Finite-size gap criteria for a 5-state chain with a matrix-product ground state

On an infinite chain with the states |0⟩, |1⟩, |2⟩, |3⟩, |4⟩, Ω has amplitudes ⋯A(s₁)A(s₂)⋯, where
A(0) = [[0,0,1], [0,0,0], [0,2,0]]
A(1) = [[2,0,0], [0,1,0], [0,0,1]]
A(2) = [[0,1,0], [0,0,0], [1,0,0]]
A(3) = [[0,0,1], [1,0,0], [0,1,0]]
A(4) = [[1,0,0], [0,0,0], [0,0,2]]
In H = Σhᵢ, each h projects 2 adjacent sites on the kernel of their density matrix in Ω. Bound the bulk gap Δ.

All bounds are rounded outwards (lower ones down, upper ones up). The percentage width comes from the printed bounds, as does the factor after “at least”, which is rounded down.

The entries of A(s₁)A(s₂) give the 2-site states that occur in Ω:
(1,1): |02⟩ + 4|11⟩ + 2|14⟩ + |23⟩ + |32⟩ + 2|41⟩ + |44⟩
(1,2): 2|00⟩ + |03⟩ + 2|12⟩ + |21⟩ + 2|30⟩ + |33⟩ + |42⟩
(1,3): |01⟩ + 2|04⟩ + 2|10⟩ + 2|13⟩ + |31⟩ + 2|34⟩ + |40⟩ + |43⟩
(2,1): |13⟩ + 2|31⟩ + |34⟩
(2,2): |11⟩ + |32⟩
(2,3): |30⟩ + |33⟩
(3,1): 2|03⟩ + |12⟩ + 2|21⟩ + |24⟩ + |33⟩ + 2|42⟩
(3,2): 2|01⟩ + 2|10⟩ + |13⟩ + |22⟩ + |31⟩ + 4|40⟩ + 2|43⟩
(3,3): |11⟩ + 2|14⟩ + |20⟩ + |23⟩ + 2|41⟩ + 4|44⟩
They span 9 of 25 dimensions. Products of length 2 span all 3×3 matrices and 3 sites have exactly 9 zero-energy states. So on any longer stretch those differ only by their end indices, and Ω is the infinite chain's only one. The range of h is the orthogonal complement, spanned by these vectors:
|03⟩ − |21⟩; |03⟩ − |42⟩; |00⟩ − |12⟩ + |24⟩; |12⟩ − |21⟩ − |30⟩ + |33⟩; |00⟩ + |03⟩ − |12⟩ − 2|24⟩ − |30⟩ + |33⟩
|01⟩ − |43⟩; |13⟩ − |22⟩ − |34⟩; |01⟩ − |04⟩ + |10⟩ − |40⟩; |01⟩ + |13⟩ + |22⟩ − |34⟩ − |40⟩; |01⟩ − |04⟩ − |10⟩ + |13⟩ − |31⟩ + |34⟩; |01⟩ − |10⟩ − |13⟩ − |22⟩ + |34⟩ + |43⟩
|14⟩ − |41⟩; |02⟩ + |20⟩ − |23⟩; |02⟩ − |14⟩ + |20⟩ + |23⟩; |02⟩ − |11⟩ + |14⟩ − |20⟩ + |32⟩; |11⟩ − |14⟩ − |20⟩ − |32⟩ − |41⟩ + |44⟩

H² is H plus anticommutators, and only those of overlapping terms can be negative. Projectors obey {h₁,h₂} ≥ −c(h₁ + h₂), where c² is the largest eigenvalue x < 1 of h₁h₂. Its distinct blocks with such an x above 0:
On the 41 states connected to |000⟩ h₁ and h₂ have ranks 26 and 26; x = 0.834
On the 42 states connected to |001⟩ h₁ and h₂ have ranks 27 and 27; x = 0.781
On the 42 states connected to |002⟩ h₁ and h₂ have ranks 27 and 27; x = 0.753
So c ≤ 0.914: H² ≥ (1 − 2c)H has coefficient −0.828 and fails.

Finite-size criteria. Let εₘ be the least nonzero level of m consecutive terms. Here ε₃ ≥ 0.0706, so for weights wⱼ the translates of (Σwⱼhⱼ)² sum to at least ε₃(Σwⱼ)²H/3, by Cauchy–Schwarz. That sum counts the products of terms n apart with weight qₙ = Σwⱼwⱼ₊ₙ. Compared with q₁H², it lacks only products of commuting terms, which are ≥ 0, and h² = h bounds its excess.
Knabe's flat weights: w = (1, 1, 1), q = (3, 2, 1), so 2H² + H ≥ (3²/3)·0.0706H, which is empty unless ε₃ > 1/3.
Gosset and Mozgunov's j(m + 1 − j): w = (3, 4, 3), q = (34, 24, 9), so 24H² + 10H ≥ (10²/3)·0.0706H, which is empty unless ε₃ > 3/10.

The transfer map E(X) = ΣA(s)XA(s)ᵀ is [[5,1,2], [1,1,0], [1,5,5]] on X₁₁,X₂₂,X₃₃ and [[2,0,1], [1,1,0], [1,3,4]] on X₁₂,X₂₃,X₃₁ (likewise transposed). From (x − 2)²(x − 7)(x³ − 7x² + 13x − 10)² = 0 its top eigenvalue is λ = 7, with left eigenvector L = diag(1, 1, 1) and right R = diag(12, 2, 11). The next in modulus is 4.68, so the correlation length is 2.48.

One site has density matrix [[19,0,0,15,0], [0,61,0,0,46], [0,0,14,0,0], [15,0,0,25,0], [0,46,0,0,56]]/175. A single mode Σₓe^(ikx)(Oₓ − ⟨O⟩)Ω is orthogonal to Ω, so Δ is at most its energy f/S, where f and S are the Fourier sums over all x of ⟨O₀†HOₓ⟩ and of the connected Cₓ = ⟨O₀†Oₓ⟩. Cₓ and S come from unrounded values. The 9 best distinct bounds from the |s⟩⟨t|, with k the best multiple of π/2 or π/3 for each O:
O | ⟨O⟩ | C₀, C₁, C₂ | f | k | S | Δ ≤
|1⟩⟨0| | 0 | 19/175, 6/245, 24/1715 | 0.1082 − 0.01874 cos k | 0 | 481/2025 | 0.377
|1⟩⟨2| | 0 | 2/25, 4/175, 22/1225 | 0.0702 − 0.0217 cos k | 0 | 74/315 | 0.207
|1⟩⟨3| | 0 | 1/7, 48/1225, 233/8575 | 0.13655 − 0.020440 cos k | 0 | 0.39217 | 0.297
|3⟩⟨1| | 0 | 61/175, 48/1225, 233/8575 | 0.307 − 0.108 cos k | 0 | 113/189 | 0.333
|3⟩⟨2| | 0 | 2/25, 12/1225, 2/1225 | 0.06925 − 0.007509 cos k | 0 | 314/2835 | 0.558
|4⟩⟨0| | 0 | 19/175, 22/1225, 88/8575 | 0.104 − 0.0201 cos k | 0 | 607/2835 | 0.392
|4⟩⟨2| | 0 | 2/25, 24/1225, 108/8575 | 0.0652 − 0.0209 cos k | 0 | 302/1575 | 0.232
|4⟩⟨3| | 0 | 1/7, 22/1225, 124/8575 | 0.134 − 0.0308 cos k | 0 | 0.268 | 0.386
|4⟩⟨4| | 8/25 | 136/625, 0.0511, 0.0231 | 0.2037 − 0.02931 cos k | 0 | 0.3939 | 0.443
Optimizing a plane wave of one tensor B that replaces the A's on 1, 2, 3 sites (36, 180, 900 parameters, 6 s) gives Δ ≤ 0.0384, 0.0358, 0.0351 at k = 0.

The lower bounds from each length follow, but no length makes a finite-size criterion positive. A semidefinite program also finds a γ for which H² − γH splits into positive m-term pieces and positive distant products, so Δ ≥ γ.
m | largest matrix | εₘ ≥ | unknowns in the program | γ | seconds
2 | 42 | 0.0869 | 51 | fails (≈ −0.46) | 0.06
3 | 209 | 0.0706 | 2301 | 0.00407 | 7

So 0.00407 ≤ Δ ≤ 0.0351, a width of 88% of the upper bound. The level ε₃ exceeds Δ by a factor of at least 2.0.